Ground-state bootstrap of four planar rotors with cosine coupling

The angles φⱼ have period 2π, and nⱼ = −i ∂/∂φⱼ has no cut-off. H = 0.5n₁² + 0.5n₂² + n₃² + n₄² + V, with
  V = 2 cos(φ₁ − φ₄) + 4 cos(φ₁ − φ₂) − cos(φ₂ + φ₃) + 4 cos(φ₂ + φ₄).
Bound the ground energy E₀ on both sides.

Bounds are rounded outwards (lower ones down, upper ones up). Gaps and growth factors come from the printed numbers.

The ground state is invariant under (φ₁, φ₂, φ₃, φ₄) → (−φ₁, −φ₂, −φ₃, −φ₄) and (φ₁, φ₂, φ₃, φ₄) → (φ₁ + π, φ₂ + π, φ₃ + π, φ₄ + π). For an angle θ, write i[H, θ] = 2κm with [θ, m] = i, and V′ = i[m, V]. The stationarity of m sin tθ is the recursion 2κt⟨m cos tθ m⟩ = ⟨V′ sin tθ⟩ − ½κt³⟨cos tθ⟩. For instance, at t = 1:
  θ = φ₁ − φ₄: κ = 1.5, m = (n₁ − 2n₄)/3, V′ = (−6 sin(φ₁ − φ₄) − 4 sin(φ₁ − φ₂) + 8 sin(φ₂ + φ₄))/3
    ⟨m cos θ m⟩ = (−12 − 16⟨cos(φ₁ + φ₂)⟩ − 9⟨cos(φ₁ − φ₄)⟩ − 8⟨cos(φ₂ − φ₄)⟩ + 12⟨cos(2φ₁ − 2φ₄)⟩ + 8⟨cos(2φ₁ − φ₂ − φ₄)⟩ + 16⟨cos(φ₁ − φ₂ − 2φ₄)⟩)/36
  θ = φ₁ − φ₂: κ = 1, m = 0.5n₁ − 0.5n₂, V′ = −sin(φ₁ − φ₄) − 4 sin(φ₁ − φ₂) − 0.5 sin(φ₂ + φ₃) + 2 sin(φ₂ + φ₄)
    ⟨m cos θ m⟩ = −1 + 0.125⟨cos(φ₁ + φ₃)⟩ − 0.5⟨cos(φ₁ + φ₄)⟩ − 0.25⟨cos(φ₁ − φ₂)⟩ − 0.25⟨cos(φ₂ − φ₄)⟩ + 0.25⟨cos(2φ₁ − φ₂ − φ₄)⟩ + ⟨cos(2φ₁ − 2φ₂)⟩ + 0.5⟨cos(φ₁ − 2φ₂ − φ₄)⟩ − 0.125⟨cos(φ₁ − 2φ₂ − φ₃)⟩

For a real periodic F, H is the local energy ε = (H exp F)/exp F plus a positive form in the operators ∂ⱼ − ∂ⱼF. Take
  F = −0.4 cos(φ₁ − φ₄) − cos(φ₁ − φ₂) + 0.3 cos(φ₂ + φ₃) − 0.8 cos(φ₂ + φ₄)
  ∂₁F = 0.4 sin(φ₁ − φ₄) + sin(φ₁ − φ₂)
  ∂₂F = −sin(φ₁ − φ₂) − 0.3 sin(φ₂ + φ₃) + 0.8 sin(φ₂ + φ₄)
  ∂₃F = −0.3 sin(φ₂ + φ₃)
  ∂₄F = −0.4 sin(φ₁ − φ₄) + 0.8 sin(φ₂ + φ₄)
  ε = −1.1675 − 0.32 cos(φ₁ + φ₂) + 0.15 cos(φ₁ + φ₃) − 0.4 cos(φ₁ + φ₄) + 1.4 cos(φ₁ − φ₄) + 3 cos(φ₁ − φ₂) − 0.55 cos(φ₂ + φ₃) + 2.8 cos(φ₂ + φ₄) − 0.2 cos(φ₂ − φ₄) + 0.12 cos(φ₃ − φ₄) + 0.12 cos(2φ₁ − 2φ₄) + 0.2 cos(2φ₁ − φ₂ − φ₄) + 0.5 cos(2φ₁ − 2φ₂) + 0.32 cos(φ₁ − φ₂ − 2φ₄) + 0.4 cos(φ₁ − 2φ₂ − φ₄) − 0.15 cos(φ₁ − 2φ₂ − φ₃) + 0.0675 cos(2φ₂ + 2φ₃) − 0.12 cos(2φ₂ + φ₃ + φ₄) + 0.48 cos(2φ₂ + 2φ₄)
A sum of squares proves ε ≥ −8, so E₀ ≥ −8.

At level L, an operator O combines products of up to L of V's exponentials, and of up to L − 1 with one nⱼ. Every state has ⟨O†O⟩ ≥ 0, and the ground state is stationary and has ⟨O†[H, O]⟩ ≥ 0 too. The least and greatest ⟨H⟩ that they allow bound E₀, by exactly checked semidefinite duals. The gap is from the lower bound to the best trial energy, relative to the zero-point energy, E₀ − min V ≈ 4.53.

L | operators | lower, from ⟨O†O⟩ alone | lower | upper | gap | seconds
1 | 13 | −6.97 | −6.86 | none | 0.086 | 0.1
2 | 77 | −6.514 | −6.487 | −4.96 | 0.0033 | 39

Trial states give E₀ ≤ −6.20 (a product state) and E₀ ≤ −6.472 (all |nⱼ| ≤ 6). With constraints left out at level 2:

restriction | lower | distance from the best trial energy grows by
⟨O†[H, O]⟩ ≥ 0 only at level 1, stationarity kept | −6.512 | ×2.7
no new operator uses φ₁ − φ₄ | −6.565 | ×6.2
no new operator uses φ₂ + φ₄ | −6.59 | ×7.9

The constraints bound other means too. The last two columns are uncertified.

mean of | certified at level 2, with ⟨H⟩ ≤ the trial energy | an optimum of ⟨O†O⟩ ≥ 0 at level 1 | product state
cos(φ₁ − φ₂) | [−0.8315, −0.8232] | −0.83 | −0.81
cos(φ₁ − φ₄) | [−0.736, −0.705] | −0.73 | −0.76
cos(φ₂ + φ₃) | [0.50, 0.61] | 0.61 | 0.53
cos(φ₂ + φ₄) | [−0.799, −0.787] | −0.80 | −0.77

The harmonic approximation min V + ½Σω, with min V ≈ −11 and ω ≈ 1.16, 1.88, 2.43, 4.27, gives −6.13, which is provably too high.